A particle in a floor plan of twelve rectangles

· A B C
D E F ·
G H I ·
J K L ·

The columns are 2, 2, 2 and 1 wide, and the rows, from the top, 3, 1, 1 and 1 high. Bound the lowest eigenvalue λ of the continuum −∇² in the lettered region, with ψ = 0 on its walls. Where is the coarse lower bound's slack?

Bounds are rounded outwards (lower ones down, upper ones up). Gaps come from the printed bounds.

Enlarging the region lowers λ, so the enclosing 7×6 box gives λ ≥ π²(1/49 + 1/36) ≥ 0.4755. Rounding it into a disc of the same area 33 also lowers it (Faber–Krahn), so λ ≥ 2.4048²π/33 ≥ 0.5505. Along a wall-to-wall chord of length ℓ, the kinetic energy is at least π²/ℓ² per unit probability. Summed over the axis-parallel chords through a point, 1/ℓ² is 1/36 + 1/36 = 1/18 in E, F, H, I, K and L; 1/36 + 1/25 = 61/900 in A and B; 1/36 + 1/9 = 5/36 in D, G and J; 1/25 + 1/9 = 34/225 in C. So λ ≥ π²/18 ≥ 0.5483.

The inscribed 4×6 rectangle ABEFHIKL gives λ ≤ 13π²/144 ≤ 0.8911. A better trial state mixes the normalized ground states of three rectangles, each extended by zero: u₁ on ABEFHIKL (4×6, level 0.8911), u₂ on DEFGHIJKL (6×3, level 1.371) and u₃ on ABC (5×3, level 1.492). Where they overlap, (∫uᵢuⱼ, ∫∇uᵢ·∇uⱼ) is (0.486, 0.267) for u₁u₂; (0.558, 0.374) for u₁u₃. These are rounded to the safe side, and ψ = 10u₁ + 3u₂ + u₃ has ∫ψ² ≥ 150.32 and ∫|∇ψ|² ≤ 126.441, so λ ≤ 0.8412.

Hersch's method gives each shared edge its own number p, and adds p∫ψ² over that edge to the energy on one side and −p∫ψ² on the other, which changes nothing in total. Each rectangle then separates into intervals with these Robin coefficients at their ends (∞ at walls), and λ is at least the lowest rectangle's level. The table gives each interval's two coefficients and its ground state, with rounded constants and coordinates measured within the rectangle, and adds up the exact levels, each rounded down.

rectangle | x ends: ground state | y ends: ground state | level ≥
A | (∞, −0.03): sin(0.766x) | (−0.2, ∞): sin(0.351(3−y)) | 0.586 + 0.123 = 0.709
B | (0.03, 1.12): sin(0.575(2−x) + 0.47) | (0.16, ∞): sin(0.609(3−y)) | 0.330 + 0.371 = 0.701
C | (−1.12, ∞): sinh(0.607(1−x)) | (∞, ∞): sin(πy/3) | −0.369 + 1.096 = 0.727
D | (∞, −1.17): sinh(1.15x) | (−0.21, ∞): sin(1.42(1−y)) | −1.315 + 2.028 = 0.713
E | (1.17, 0.03): sin(0.581x + 0.46) | (0.18, 0.2): cos(0.607y − 0.29) | 0.337 + 0.368 = 0.705
F | (−0.03, ∞): sin(0.766(2−x)) | (0.34, −0.16): cos(0.344y − 0.78) | 0.586 + 0.118 = 0.704
G | (∞, −0.59): sinh(0.374x) | (0.77, 0.21): cos(0.921y − 0.70) | −0.140 + 0.847 = 0.707
H | (0.59, 0.12): cos(0.530x − 0.84) | (0.85, −0.18): cos(0.648y − 0.92) | 0.281 + 0.420 = 0.701
I | (−0.12, ∞): sin(0.701(2−x)) | (0.9, −0.34): sin(0.462y + 0.47) | 0.490 + 0.213 = 0.703
J | (∞, −0.47): sin(0.211x) | (∞, −0.77): sin(0.812y) | 0.044 + 0.659 = 0.703
K | (0.47, 0.17): cos(0.523x − 0.73) | (∞, −0.85): sin(0.661y) | 0.273 + 0.436 = 0.709
L | (−0.17, ∞): sin(0.659(2−x)) | (∞, −0.9): sin(0.542y) | 0.434 + 0.294 = 0.728

Hence λ ≥ 0.701, set by B and H. Subdividing tightens this. Each row below uses the optimal p on its grid for the lower bound, and Rayleigh–Ritz with piecewise biquadratic functions for the upper one. Graded parts grow as 1:3:5:… from both ends.

parts per side | numbers p | functions | lower | upper | gap/upper | time
1 | 16 | 33 | 0.705 | 0.759 | 7.1% | 7 ms
2 equal | 80 | 161 | 0.722 | 0.750 | 3.7% | 20 ms
4 equal | 352 | 705 | 0.734 | 0.748 | 1.9% | 40 ms
8 equal | 1472 | 2945 | 0.7405 | 0.7462 | 0.76% | 0.1 s
8 graded | 1472 | 2945 | 0.7428 | 0.7457 | 0.39% | 0.1 s
16 graded | 6016 | 12033 | 0.74474 | 0.74556 | 0.11% | 0.9 s

The certificate's 0.701 closes 77% of the gap between Faber–Krahn's 0.5505 and the upper bound 0.74556.

With undivided rectangles, the best p makes all 12 levels equal, and their Lagrange multipliers act as probabilities. On the best trial state the 12 inequalities have a total slack of 0.74556 − 0.705 ≈ 0.041. The shares, uncertified, are:

rectangle | multiplier | trial probability | slack
B | 26.8% | 26.0% | 35.1%
A | 18.6% | 20.0% | 9.4%
E | 17.0% | 16.3% | 35.1%
F | 12.0% | 12.5% | 5.6%
H | 11.7% | 11.6% | 3.8%
I | 5.9% | 6.7% | 0.2%
K | 2.2% | 2.3% | 0.4%
G | 2.0% | 1.5% | 0.4%
L | 1.0% | 1.2% | <0.1%
C | 1.3% | 0.8% | 6.0%
D | 1.0% | 0.7% | 3.9%
J | 0.5% | 0.4% | 0.1%